Raising a lower bound with cutting planes, one fixed square at a time: 8 electrons in 5 orbitals of disulfur monoxide with its S2–S3 bond stretched to 2.25 Å

Disulfur monoxide (OS₂, SMILES O=S=S, with its heavy atoms numbered from the left), with its S2–S3 bond stretched from 1.91 to 2.25 Å. It lies in the xy plane. Bond lengths in Å: O–S2 1.45. We keep 8 electrons in 5 localized RHF/6-31G* orbitals, and freeze the other 32. Filled in the mean field: 1 = sp(S2), 2 = p(O), 3 = πz(O–S2), 4 = σ(S2–S3). Empty: 5 = πz*(O–S2–S3).

Let a_p and b_p remove an up and a down electron from orbital p, and E_pq = a_p†a_q + b_p†b_q. Then H = Σ h_pq E_pq + ½ Σ (pq|rs) (E_pq E_rs − δ_qr E_ps) is defined by these rounded integrals, with h_pq = h_qp and (pq|rs) = (qp|rs) = (rs|pq). Any others are set to zero. That can drop small repulsion integrals, apart from their mean field, which we add to h. With that and the rounding, this H is only a model of the active space. Energies are in millihartree.
h11 = −3380, h22 = −3546, h33 = −3530, h44 = −3069, h55 = −2930, h12 = −75, h14 = −205, h24 = 187, h35 = −215
(11|11) = 607, (11|22) = 288, (11|33) = 340, (11|44) = 382, (11|55) = 378, (22|22) = 732, (22|33) = 565, (22|44) = 275, (22|55) = 405, (33|33) = 558, (33|44) = 303, (33|55) = 420, (44|44) = 519, (44|55) = 341, (55|55) = 389
(12|12) = 3, (13|13) = 22, (14|14) = 34, (15|15) = 54, (23|23) = 26, (24|24) = 8, (25|25) = 12, (34|34) = 7, (35|35) = 125, (45|45) = 13
(11|12) = −3, (11|14) = −10, (11|24) = −11, (11|35) = −76, (22|12) = 8, (22|14) = −4, (22|24) = −32, (22|35) = 166, (33|12) = 7, (33|14) = 2, (33|24) = −28, (33|35) = 115, (44|14) = 51, (44|24) = 8, (44|35) = −53, (55|14) = 12, (55|24) = −11, (55|35) = 25
(12|14) = −2, (12|24) = −2, (13|15) = −34, (13|34) = 5, (13|45) = −6, (14|24) = 4, (14|35) = −8, (15|25) = −2, (15|34) = −7, (15|45) = 11, (23|25) = 16, (23|34) = −3, (23|45) = 2, (24|35) = −6, (34|45) = −9

E₀ is the lowest energy of this finite-basis H for 8 electrons with total spin 0. ⟨H⟩ is linear in the moments γ_pq = ⟨E_pq⟩ and Γ(pq|rs) = ⟨E_pq E_rs⟩ − δ_qr γ_ps, the spin-free one- and two-electron reduced density matrices (RDMs). As H is real, we can take the state to be real, with γ_pq = γ_qp and Γ(pq|rs) = Γ(rs|pq) = Γ(qp|sr). Minimizing ⟨H⟩ over all values of the moments that meet a chosen set of necessary conditions is a semidefinite program, and gives a lower bound (the variational 2-RDM method, or bootstrap).

Our operators are the excitations E_pq, the triplet excitations M_pq = √6 b_p†a_q, the singlet pairs S_pq = b_q a_p + b_p a_q, the triplet pairs T_pq = √6 a_q a_p, the hole pairs S† and T†, and c_p = √2 a_p and c†. The square roots only clear fractions. Averaging a state over all directions of its spin leaves γ and Γ unchanged, so we always do so, for trial states too. Then γ and Γ determine the averages of our operators' products. Normal ordering gives
⟨E_pq†E_rs⟩ = δ_pr γ_qs + Γ(qp|rs)
⟨M_pq†M_rs⟩ = 3δ_pr γ_qs − Γ(qp|rs) − 2Γ(qs|rp)
⟨S_pq†S_rs⟩ = Γ(pr|qs) + Γ(ps|qr)
For holes, add 2δ_pq w_rs + 2δ_rs w_pq − δ_ps w_rq − δ_rq w_ps to each Γ(pq|rs), where w = δ − γ.

The N-representability conditions that we impose are:
- Sum rules, two for the number of electrons and one for the total spin: Σ γ_pp = 8, Σ_r Γ(pq|rr) = 7γ_pq and Σ_r Γ(pr|rq) = −2γ_pq.
- Box bounds: 0 ≤ γ_pp ≤ 2, 0 ≤ Γ(pp|qq) ≤ 4, and any other γ is within ±1 and Γ within ±2.
- ⟨A†A⟩ ≥ 0 for each single operator A above.
- The square O†O has ⟨O†O⟩ ≥ 0 for every real combination O of the operators in a chosen basis, so that their moment matrix ⟨A†B⟩ is positive semidefinite. It has a block for each type of operator, and the constant 1 counts as type E. Complete blocks give the P (S, T), Q (S†, T†) and G (E, M) conditions. With only two holes, Q alone would already be exact.

This H is small enough to diagonalize, so we do that first. To make a trial state, we take the main kets of the exact lowest state, and optimize and round their amplitudes. This trial state, which we don't normalize, gives an upper bound. In its kets, pq creates the singlet pair a_p†b_q† + a_q†b_p†, and pp creates a_p†b_p†.
ψ = 200|11 22 33 44⟩ − 39|11 22 44 55⟩ − 8|11 22 35 44⟩ − 8|22 33 44 55⟩ − 4|11 33 44 55⟩ − 3|11 22 33 55⟩ + 3|11 24 33 55⟩ − 3|12 33 44 55⟩
Its energy is U ≈ −16249.044, and its correlation energy, counted from its first ket, is 27. The orbitals hold 2.00, 2.00, 1.92, 2.00 and 0.08 electrons. By the gap we mean U minus the lower bound, and by a gain or loss a rise or fall of the lower bound. We also solve with complete blocks beforehand, and use that bound and E₀ to judge our progress and decide when to stop.

We start with the operators that come nearest to annihilating ψ, those whose ⟨A†A⟩ in ψ is under 0.3 times its average over all states with this number and spin:
Block E: all but the constant, E11, E22, E33, E44, E51, E52, E53 and E54
Block M: all but M51, M52, M53 and M54
Block S: S15, S25, S35, S45, S55
Block S†: all but S33† and S55†
Block T: T15, T25, T35, T45
Block c: c5
Block c†: all but c5†
The bound is then −16864.

Instead of enlarging the basis, we now add cutting planes: single conditions ⟨O†O⟩ ≥ 0, in which O has up to 3 terms with fixed coefficients. The most violated cut on a few operators is the lowest eigenvector of their moment matrix at the minimizer. We also try 1 − θ times that matrix plus θ times the trial state's, which favours an O that nearly annihilates ψ. The eigenvectors are scaled and rounded to integers.

If the square averages to −v at the minimizer and to s in ψ, then moving the minimizer a fraction v/(v + s) of the way to ψ satisfies the cut. So its gain has the ceiling gap × v/(v + s). At each step we search all the operators, in the basis or not, for small sets that give a violated cut, and shortlist up to ten by cheap estimates that use ψ. We make their cuts for θ = 0, 0.5, 0.8 and 0.95, and discard any that the minimizer satisfies. We try the rest by solving again, and keep the best. Those that we show or work through are picked afterwards: the winner, and a random sample that favours cuts from the same set. Choices are made before rounding, and ties or very near ties are broken arbitrarily. Gains, losses and computed bounds follow from the rounded gaps, so a very small gain or loss shows as zero. Moments, matrix entries, weights and other diagnostics are each rounded from unrounded values, so they can disagree in the last digits, or show as zero when small. Numbers are computed in floating point unless they are called proved. Proved bounds are rounded outwards, and the windows between them come from the printed numbers, as do percentages. By the minimizer we mean the optimal moments, taken near their analytic centre if they aren't unique.

Steps 1 to 5, showing only what we keep:
step | gap | θ | O | ⟨O†O⟩ | in ψ | ceiling | gain
1 | 615 | 0.95 | 3 S33† + 2 S11† + S55† | −40 | 0.4 | 609 | 286
2 | 329 | 0 | T23† + T25† | −3.8 | 0 | 329 | 152
3 | 177.3 | 0.8 | 4 S55 − S11 + S14 | −58 | 10 | 151 | 79.8
4 | 97.5 | 0.95 | 6 S22† + 6 S44† + S55† | −92 | 2.4 | 95 | 46.0
5 | 51.5 | 0.8 | 4 S55 − S11 − S12 | −58 | 9.3 | 44 | 14.5

The dual solution is a certificate: it writes ⟨H⟩ as the bound plus nonnegative terms, such as weighted squares. A term's slack is its value in ψ, so the slacks add up to the gap and show where the bound, or ψ, falls short. In a tight certificate, an operator's square can therefore have a large weight only if the operator nearly annihilates ψ. A certificate's split into squares isn't unique, so squares that we quote in different places can come from different splits.

Step 6. The gap is 37.0. We try 19 cuts, and show 6.
Terms with most slack, taking at most one from each block: the square of S55 − 0.25 S11 + 0.25 S14 with weight 22 has 13; 3.3(2 − Γ(15|15)) has 7; the square of S33† + 0.67 S11† + 0.33 S55† with weight 94 has 4.5.
The minimizer has Γ(35|35) = −1.67 (−0.37 in ψ; coefficient 125 in ⟨H⟩, counting every term with this moment) and γ35 = −1 (−0.06 in ψ; coefficient −430 in ⟨H⟩). For A = M35, B = M53 and C = M55,
⟨A†A⟩ = 3γ55 − 2Γ(33|55) − Γ(35|53) = 0
⟨A†B⟩ = −3Γ(35|35) = 5, ⟨B†B⟩ = 3γ33 − 2Γ(33|55) − Γ(35|53) = 6
⟨A†C⟩ = −3Γ(35|55) = 0, ⟨B†C⟩ = 3γ35 − 3Γ(35|55) = −3, ⟨C†C⟩ = 3γ55 − 3Γ(55|55) = 0
In ψ, these entries are 0.22; 1.12, 5.75; −0.04, −0.23, 0.01.
θ | O | ⟨O†O⟩ | in ψ | ceiling | gain
0 | 3A − 2B − 2C | −60 | 10 | 32 | 5.6
0.5 | 2A − B − C | −20 | 1.9 | 34 | 7.3
0.8 | 3A − B − C | −30 | 0.8 | 36 | 8.3
0.95 | 4A − 2C − B | −46 | 0.1 | 37 | 8.5
0.5 | 2 E35 + E53 | −4.7 | 0.74 | 32 | 5.8
0 | 2 M45 − M54 | −18 | 5.4 | 28.5 | 1.5
We keep the square of 4 M35 − 2 M55 − M53. To see why M35 and M53 go together, note that M35|11 22 44 55⟩ = −M53|11 22 33 44⟩. These kets have amplitudes −39 and 200 in ψ, so they cancel in M35 − 0.2 M53. Its square averages to 0.0001 in ψ, against 0.22 for M35 alone.

Step 7. The gap is 28.46. We try 21 cuts, and show 6.
Slack in each block or other part of the certificate, leaving out any that rounds to zero: box bounds 2.7, single operators 0.5, E 0.3, M 3.1, cuts 21.2, S 0.1, S† 0.6.
The minimizer has Γ(45|45) = −2 (−0.03 in ψ; coefficient 13 in ⟨H⟩). For A = E45 and B = E54,
⟨A†A⟩ = γ55 + Γ(45|54) = 0
⟨A†B⟩ = Γ(45|45) = −2, ⟨B†B⟩ = γ44 + Γ(45|54) = 2
In ψ, these entries are 0.001; −0.029, 1.92.
θ | O | ⟨O†O⟩ | in ψ | ceiling | gain
0 | 2A + B | −6.0 | 1.8 | 21.9 | 1.50
0.8 | 4A + B | −14 | 1.7 | 25.4 | 1.75
0.95 | 12A + B | −46 | 1.4 | 27.6 | 1.92
0.8 | 4 S55 − S22 + S44 | −53 | 11 | 23.6 | 1.67
0 | S22† − S44† − S55† | −11 | 3.9 | 21.0 | 1.42
0.8 | 4 S44† + S55† | −28 | 3.4 | 25.4 | 1.75
We keep the square of 12 E45 + E54. Since E45 puts an electron into the nearly full σ(S2–S3), it nearly annihilates ψ, and its square averages to only 0.0009 there.

Step 8. The gap is 26.54. We try 19 cuts, and show 7.
The minimizer has Γ(35|35) = −0.75 (−0.37 in ψ; coefficient 125 in ⟨H⟩) and γ55 = 0 (0.08 in ψ). For A = E35 and B = E53,
⟨A†A⟩ = γ55 + Γ(35|53) = 0
⟨A†B⟩ = Γ(35|35) = −0.75, ⟨B†B⟩ = γ33 + Γ(35|53) = 2
In ψ, these entries are 0.079; −0.3734, 1.92.
θ | O | ⟨O†O⟩ | in ψ | ceiling | gain
0 | 3A + B | −2.5 | 0.39 | 23.0 | 0.42
0.8 | 4A + B | −4.0 | 0.20 | 25.3 | 0.50
0.95 | 5A + B | −5.5 | 0.16 | 25.8 | 0.55
0.5 | 2 M33 − 2 M55 + M53 | −18 | 7.7 | 18.6 | 0.38
0 | 3 S35 − 2 S33 − 2 S55 | −20 | 12 | 16.6 | 0.31
0.95 | 5 S55 + S33 | −11 | 0.3 | 25.8 | 0.55
0.5 | 3 S33† + S55† | −5.0 | 0.66 | 23.4 | 0.42
We keep the square of 5 E35 + E53. Note that E35|11 22 44 55⟩ = E53|11 22 33 44⟩. These kets have amplitudes −39 and 200 in ψ, so they cancel in E35 + 0.2 E53. Its square averages to 0.0064 in ψ, against 0.079 for E35 alone.

Step 9. The gap is 25.99. We try 21 cuts, and show 7.
The minimizer has Γ(15|45) = −0.58 (0.00 in ψ; coefficient 22 in ⟨H⟩). For A = M15 and B = M54,
⟨A†A⟩ = 3γ55 − 2Γ(11|55) − Γ(15|51) = 0
⟨A†B⟩ = −3Γ(15|45) = 1.725, ⟨B†B⟩ = 3γ44 − 2Γ(44|55) − Γ(45|54) = 6
In ψ, these entries are 0.0105; 0, 5.75.
θ | O | ⟨O†O⟩ | in ψ | ceiling | gain
0 | 3A − B | −4.4 | 5.8 | 11.2 | 5.32
0.5 | 6A − B | −15 | 6.1 | 18.5 | 8.98
0.8 | 12A − B | −35 | 7.3 | 21.5 | 10.82
0.95 | 38A − B | −125 | 21 | 22.3 | 4.21
0.5 | 3 M25 − 3 M45 + M51 | −15 | 5.3 | 19.2 | 3.27
0.5 | 3 S55 − S12 + S14 | −10 | 5.1 | 17.2 | 3.27
0.8 | 5 S55 − S12 | −9.5 | 5.4 | 16.6 | 1.90
We keep the square of 12 M15 − M54. Since M15 puts an electron into the nearly full sp(S2), it nearly annihilates ψ, and its square averages to only 0.010 there.

Step 10. The gap is 15.17. We try 19 cuts, and show 7.
Slack by part: box bounds 0.2, single operators 0.4, E 0.5, cuts 9.5, M 4.1, S† 0.5.
The minimizer has Γ(15|25) = 0.58 (0.03 in ψ; coefficient −4 in ⟨H⟩). For A = M25 and B = M51,
⟨A†A⟩ = 3γ55 − 2Γ(22|55) − Γ(25|52) = 0
⟨A†B⟩ = −3Γ(15|25) = −1.73, ⟨B†B⟩ = 3γ11 − 2Γ(11|55) − Γ(15|51) = 6
In ψ, these entries are 0.00488; −0.0862, 5.754.
θ | O | ⟨O†O⟩ | in ψ | ceiling | gain
0 | 3A + B | −4.4 | 5.3 | 6.9 | 0.96
0.5 | 5A + B | −11 | 5.0 | 10.4 | 1.50
0.8 | 11A + B | −32 | 4.4 | 13.3 | 1.93
0.95 | 26A + B | −84 | 4.6 | 14.4 | 2.14
0.8 | 11 E15 − E52 | −11 | 1.7 | 13.1 | 1.93
0 | 3 E25 − E51 | −1.5 | 1.8 | 6.9 | 0.96
0 | 2 S55 − S12 | −2.6 | 2.4 | 7.9 | 1.30
We keep the square of 26 M25 + M51.

Step 11. The gap is 13.03. We try 26 cuts, and show 7.
The minimizer has γ33 = 2 (1.92 in ψ). For A = S33† and B = S55†,
⟨A†A⟩ = 4 − 4γ33 + 2Γ(33|33) = 0
⟨A†B⟩ = 2Γ(35|35) = −0.400, ⟨B†B⟩ = 4 − 4γ55 + 2Γ(55|55) = 4
In ψ, these entries are 0.145641; −0.746876, 3.83013.
θ | O | ⟨O†O⟩ | in ψ | ceiling | gain
0 | 9A + B | −3.2 | 2.2 | 7.7 | 2.49
0.5 | 7A + B | −1.6 | 0.51 | 9.9 | 2.29
0.8 | 11A + 2B | −1.6 | 0.08 | 12.4 | 0.73
0.95 | 16A + 3B | −2.4 | 0.06 | 12.7 | 0.50
0.95 | 26 E35 + 5 E53 + E33 | −9.4 | 0.19 | 12.8 | 0.17
0.8 | 16 M15 − M51 | −13 | 1.1 | 12.0 | 0.60
0 | 7 M35 − 3 M55 − M53 | −4.2 | 1.4 | 9.8 | 0.47
We keep the square of 9 S33† + S55†. Note that S33†|11 22 44 55⟩ = S55†|11 22 33 44⟩. These kets have amplitudes −39 and 200 in ψ, so they cancel in S33† + 0.2 S55†. Its square averages to 0.0001 in ψ, against 0.15 for S33† alone.

Step 12. The gap is 10.54. We try 18 cuts, and show 5.
Terms with most slack: the square of S33† + 0.67 S11† + 0.33 S55† with weight 61 has 2.9; the square of M15 − 0.08 M54 with weight 44 has 2.2; the square of S33† + 0.11 S55† with weight 63 has 1.7.
The minimizer has Γ(15|45) = −0.13 (0.00 in ψ; coefficient 22 in ⟨H⟩) and Γ(11|44) = 3.966 (3.991 in ψ). For A = S14† and B = S55†,
⟨A†A⟩ = 2 − γ11 − γ44 + Γ(11|44) + Γ(14|41) = 0.001
⟨A†B⟩ = 2Γ(15|45) = −0.27, ⟨B†B⟩ = 4 − 4γ55 + 2Γ(55|55) = 3.80
In ψ, these entries are 0; 0, 3.83.
θ | O | ⟨O†O⟩ | in ψ | ceiling | gain
0 | 12A + B | −2.5 | 3.8 | 4.2 | 0.63
0.5 | 22A + B | −7.6 | 3.8 | 7.0 | 1.41
0.8 | 40A + B | −16 | 3.8 | 8.5 | 1.42
0 | 13 S11† + S55† | −2.7 | 0.88 | 7.9 | 0.17
0.5 | 4 S12† − 4 S33† − S55† | −2.5 | 0.10 | 10.1 | 0.43
We keep the square of 40 S14† + S55†.

Step 13. The gap is 9.12. We try 20 cuts, and show 8.
Slack by part: E 0.1, cuts 6.8, M 0.9, S† 1.3.
The minimizer has Γ(15|45) = −0.13 (0.00 in ψ; coefficient 22 in ⟨H⟩) and Γ(15|15) = −0.14 (−0.08 in ψ; coefficient 54 in ⟨H⟩). For A = M15, B = M45 and C = M51,
⟨A†A⟩ = 3γ55 − 2Γ(11|55) − Γ(15|51) = 0.026
⟨A†B⟩ = −2Γ(14|55) − Γ(15|54) = −0.019, ⟨B†B⟩ = 3γ55 − 2Γ(44|55) − Γ(45|54) = 0.026
⟨A†C⟩ = −3Γ(15|15) = 0.42, ⟨B†C⟩ = −3Γ(15|45) = 0.40, ⟨C†C⟩ = 3γ11 − 2Γ(11|55) − Γ(15|51) = 5.76
In ψ, these entries are 0.010; −0.001, 0.003; 0.23, 0, 5.75.
θ | O | ⟨O†O⟩ | in ψ | ceiling | gain
0 | 6A + 6B − C | −3.6 | 3.4 | 4.7 | 0.22
0.5 | 10A + 8B − C | −7.8 | 2.2 | 7.1 | 0.54
0.8 | 15A + 11B − C | −13 | 1.1 | 8.4 | 0.71
0.95 | 21A + 14B − C | −18 | 0.5 | 8.9 | 0.71
0.8 | 15 E15 + 11 E45 + E51 | −4.2 | 0.37 | 8.4 | 0.60
0.5 | 4 S11† − S33† | −0.19 | 0.005 | 8.9 | 0.58
0.8 | 19 S11† + S55† | −6.3 | 0.22 | 8.8 | 0.46
0.5 | 4 S33† + 4 S44† + S55† | −1.3 | 0.10 | 8.5 | 0.08
We keep the square of 15 M15 + 11 M45 − M51. Note that M15|22 33 44 55⟩ = −M51|11 22 33 44⟩. These kets have amplitudes −8 and 200 in ψ, so they cancel in M15 − 0.04 M51. Its square averages to 0.0013 in ψ, against 0.010 for M15 alone.

Step 14. The gap is 8.41. We try 11 cuts, and show 4.
The minimizer has Γ(35|35) = −0.43 (−0.37 in ψ; coefficient 125 in ⟨H⟩) and Γ(33|33) = 1.904 (1.921 in ψ). For A = S33† and B = S55†,
⟨A†A⟩ = 4 − 4γ33 + 2Γ(33|33) = 0.1425
⟨A†B⟩ = 2Γ(35|35) = −0.85, ⟨B†B⟩ = 4 − 4γ55 + 2Γ(55|55) = 3.77
In ψ, these entries are 0.146; −0.747, 3.83.
θ | O | ⟨O†O⟩ | in ψ | ceiling | gain
0 | 4A + B | −0.75 | 0.19 | 6.7 | 1.20
0.5 | 5A + B | −1.2 | <0.01 | 8.4 | 2.64
0.8 | 5 M35 + 2 M55 − M53 | −2.6 | 0.06 | 8.2 | 0.98
0.95 | 5 S11† − S33† | −0.26 | <0.001 | 8.4 | 0.44
We keep the square of 5 S33† + S55†.

Step 15. The gap is 5.77. We try 21 cuts, and show 6.
Terms with most slack: the square of S33† + 0.67 S11† + 0.33 S55† with weight 27 has 1.3; the square of S22† + S44† + 0.17 S55† with weight 18 has 1.2.
The minimizer has Γ(15|15) = −0.17 (−0.08 in ψ; coefficient 54 in ⟨H⟩) and γ33 = 1.953 (1.924 in ψ). For A = S11†, B = S33† and C = S55†,
⟨A†A⟩ = 4 − 4γ11 + 2Γ(11|11) = 0.000
⟨A†B⟩ = 2Γ(13|13) = 0.025, ⟨B†B⟩ = 4 − 4γ33 + 2Γ(33|33) = 0.086
⟨A†C⟩ = 2Γ(15|15) = −0.33, ⟨B†C⟩ = 2Γ(35|35) = −0.60, ⟨C†C⟩ = 4 − 4γ55 + 2Γ(55|55) = 3.86
In ψ, these entries are 0.006; 0.030, 0.146; −0.153, −0.747, 3.83.
θ | O | ⟨O†O⟩ | in ψ | ceiling | gain
0 | 5A + 3B + C | −1.5 | 0.18 | 5.2 | 1.88
0.5 | 5A + 4B + C | −1.9 | <0.01 | 5.8 | 2.35
0.95 | 22 M15 + 4 M45 − M51 | −8.1 | 0.53 | 5.4 | 0.46
0.5 | 27 M15 − 2 M51 + M52 | −32 | 6.9 | 4.7 | 0.72
0 | 10 S11† + S55† | −2.8 | 1.4 | 3.8 | 1.05
0 | 4 S33† + 4 S44† + S55† | −1.8 | 0.10 | 5.5 | 0.10
We keep the square of 5 S11† + 4 S33† + S55†.

Step 16. The gap is 3.42. We try 14 cuts, and show 6.
Slack by part: E 0.18, cuts 1.86, M 0.85, S† 0.53.
Terms with most slack: the square of S22† + S44† + 0.17 S55† with weight 18 has 1.2; the square of S11† + 0.63 S44† − 0.43 S35† + 0.26 S12† + … with weight 35 has 0.5.
The minimizer has Γ(11|11) = 1.981 (1.996 in ψ) and Γ(13|13) = 0.032 (0.015 in ψ; coefficient 22 in ⟨H⟩). For A = S11† and B = S33†,
⟨A†A⟩ = 4 − 4γ11 + 2Γ(11|11) = 0.0022
⟨A†B⟩ = 2Γ(13|13) = 0.0637, ⟨B†B⟩ = 4 − 4γ33 + 2Γ(33|33) = 0.209
In ψ, these entries are 0.00613; 0.0299, 0.146.
θ | O | ⟨O†O⟩ | in ψ | ceiling | gain
0 | 3A − B | −0.15 | 0.022 | 3.0 | 0.26
0.5 | 4A − B | −0.27 | 0.005 | 3.4 | 0.36
0.95 | 5A − B | −0.37 | <0.001 | 3.4 | 0.37
0.8 | 20 S11† + S55† | −5.5 | 0.15 | 3.3 | 0.27
0 | 3 S33† + 3 S44† + S55† | −1.6 | 0.52 | 2.58 | 0.10
0.95 | T12† + T24† | −0.024 | 0 | 3.4 | 0.17
We keep the square of 5 S11† − S33†.

Steps 17 to 21, showing only what we keep:
step | gap | θ | O | ⟨O†O⟩ | in ψ | ceiling | gain
17 | 3.05 | 0 | 5 S22† + 5 S33† + S55† | −2.2 | 0.02 | 3.0 | 0.54
18 | 2.513 | 0.95 | 40 S44† + S55† | −17 | 0.6 | 2.43 | 1.025
19 | 1.488 | 0.5 | 5 S14† + 5 S33† + S55† | −1.2 | <0.01 | 1.49 | 0.288
20 | 1.200 | 0.95 | 14 S33† + 14 S44† + 3 S55† | −14 | <0.1 | 1.20 | 0.154
21 | 1.046 | 0.95 | 12 S35† − 11 S11† − S55† | −5.9 | 0.02 | 1.04 | 0.225

With 21 cuts, the bound is −16249.865 and the gap is 0.821. We stop here to keep the program small. These are the cuts' weights in the final certificate, and what each is now worth:
step | gain when added | weight now | loss if removed now
1 | 286 | 0 | 0.000
2 | 152 | 87 | 164.3
3 | 79.8 | 0 | 0.000
4 | 46.0 | 0 | 0.000
5 | 14.5 | 0 | 0.000
6 | 8.5 | 0 | 0.000
7 | 1.92 | 0 | 0.000
8 | 0.55 | 0 | 0.000
9 | 10.82 | 0 | 0.000
10 | 2.14 | 0.026 | 2.54
11 | 2.49 | 0 | 0.000
12 | 1.42 | 0 | 0.000
13 | 0.71 | 0.077 | 0.129
14 | 2.64 | 2.7 | 1.776
15 | 2.35 | 2.3 | 2.87
16 | 0.37 | 3.9 | 0.519
17 | 0.54 | 0.60 | 1.632
18 | 1.025 | 0.050 | 0.265
19 | 0.288 | 0.84 | 0.441
20 | 0.154 | 0.030 | 0.178
21 | 0.225 | 0.042 | 0.225
Putting the cuts' terms into the basis instead (12 more operators), so that the solver can choose the coefficients, leaves a gap of 0.014.

For comparison, we can always take the most violated cut that we find, with θ = 0. To offset the factors √6, we divide the violations in blocks M, T and T† by 3 before comparing them. That gives these cuts and gaps: S22† + S33† + S55† → 566; S11† + S33† + S55† → 351; S33† + S44† + S55† → 298.5; S14† + S33† + S55† → 210.5; S33† − S44† + S55† → 162.6; S12† − S55† → 154.7; E22 + E35 + E53 → 153.4; 2 E35 + E22 − E44 → 103.0; 2 S55 − S12 + S33 → 98.0; 2 S55 + S33 + S35 → 95.0. After as many cuts, the search above had 13.03.

Completing every block, which gives all of P, Q and G, would leave a gap of 0.014. Adding the T1 and T2 conditions as well, ⟨O†O + OO†⟩ ≥ 0 for every cubic O, would leave 0.014.

The sum-of-squares certificate for the conditions that we chose, rounded to rational numbers and verified in exact arithmetic, proves E₀ ≥ −16249.865.

With the trial state, we have proved −16249.865 ≤ E₀ ≤ −16249.043, a window of 0.822, or 3.0% of ψ's correlation energy. Our earlier diagonalization gave E₀ ≈ −16249.058, so the lower bound is off by 0.807 and the upper by 0.015.